The ground-state spin of Mn₈ as a doubly bridged double cubane

Sites 1, 2, 7, 8 are Mn³⁺ (s = 2); sites 3, 4, 5, 6 are Mn²⁺ (s = 5/2). H = Σ J Sᵢ·Sⱼ over 14 bonds (model values, cm⁻¹):
J = 6 on 1–2, 7–8
J = 4 on 3–4, 3–6, 4–5, 5–6
J = 2 on 1–3, 1–4, 2–3, 2–4, 5–7, 5–8, 6–7, 6–8
Without diagonalizing, which total spin from 0 to 18 has the least energy E(S)? M is the total Sᶻ.

Bounds are rounded outwards (lower ones down, upper ones up). Differences and the percentage come from the printed bounds.

Lieb–Mattis fails on the loop 1–2–3–1, with its 3 antiferromagnetic bonds. A best collinear state turns 2, 3, 5, 7 down and frustrates 1–4, 2–3, 5–7, 6–8, for an energy −228 + 2×40 = −148 and |M| = 0.

S(A) sums the spins on the sites A, and a ⊗ b → c gives the sizes of two spins and of their sum. In a coupled state Sᵢ acts as gᵢS(A) (projection theorem), with g = 1 at first. Joining A to B adds the energy K times the product S(A)·S(B), where K = Σ J gᵢgⱼ over the bonds between them:
  Align S(3,5) to 5: g = 1/2.
  Align S(4,6) to 5: g = 1/2.
  S₇ with S₈, 2 ⊗ 2 → 0: product (0 − 6 − 6)/2 = −6, K = 6, energy −36.
  S₁ with S₂, 2 ⊗ 2 → 0: product (0 − 6 − 6)/2 = −6, K = 6, energy −36.
  S(3,5) with S(4,6), 5 ⊗ 5 → 0: product (0 − 30 − 30)/2 = −30, K = 4×4×(1/2)×(1/2) = 4, energy −120.
So min E ≤ −2×36 − 120 = −192, with S = 0. DMRG finds nothing lower, which leaves E(0) ≤ −192. Any sector with a lower bound above that is out.

Split H − 6M into solvable pieces, whose minima add up to a lower bound. M′ is a piece's own M:
  4 S₁·S₂ − 4M′ is least at 2 ⊗ 2 → 0: 4×(−6) − 4×0 = −24; likewise S₇·S₈
  2 S₃·S₆ − 2M′ is least at 5/2 ⊗ 5/2 → 0: 2×(−8.75) − 2×0 = −17.5; likewise S₄·S₅
  S(1,2,3,4)² − 2M′ is least at spin 0: 0 − 2×0 = 0; likewise S(5,6,7,8)²
  2 S(3,5)·S(4,6) − 2M′ is least at 5 ⊗ 5 → 0: 2×(−30) − 2×0 = −60
Bonds in several pieces get their full J: 4 + 2 = 6 on 1–2; 2×2 = 4 on 3–4, 3–6 (and bonds equivalent by symmetry). The pieces' fields total 4 + 2 = 6 on 1, 2, 7, 8; 3×2 = 6 on 3, 4, 5, 6. Subtract the squares' s(s+1) terms, 59. The sum is −2×24 − 2×17.5 − 60 − 59 = −202, so at M = S, E(S) ≥ −202 + 6S. That reaches −192 at S ≈ 1.67, and excludes S ≥ 2.

A moment bound minimizes ⟨H⟩ requiring only ⟨O†O⟩ ≥ 0 for spin polynomials O of a given degree (at degree 3, scalars and vectors on connected sites), and that S² acts as S(S+1) in the moments used. Optimality adds two facts about a sector's lowest state: ⟨[H, Sᵢ·Sⱼ×Sₖ]⟩ = 0, and ⟨[O, [H, O]]⟩ ≥ 0 for O = Σ c Sᵢ·Sⱼ. Certified bounds on E(S) (costs are for S = 0), with a dash where one wasn't run:
S | multiplets | degree 1 (7 moments, <0.1 s) ≥ | degree 2 (67, <0.1 s) ≥ | + optimality (67, <0.1 s) ≥ | + degree 3 (278, 0.8 s) ≥ | trial ≤
0 | 1650 | −212.01 | −192.01 | −192.01 | −192.01 | −192.00
1 | 4735 | −209.81 | −188.51 | −188.50 | −188.35 | −187.99
2 | 7221 | −205.41 | −182.74 | – | – | –
The spins not listed are already excluded.

Degree 1 removes none; degree 2 removes S = 1. E(0) is enclosed to 0.01 cm⁻¹ (0.0052% of 192). So the ground state has S = 0, as the collinear state suggests. The lowest level of another spin lies between −188.35 + 192 = 3.65 and −187.99 + 192.01 = 4.02 cm⁻¹ higher.

Uncertified, symmetrized ⟨Sᵢ·Sⱼ⟩ at S = 0 in the last relaxation (trial state in brackets), for one bond of each symmetry class: −6.00 (−6.00) on 1–2, 0.00 (0.00) on 1–3, −7.50 (−7.50) on 3–4, −7.50 (−7.50) on 3–6.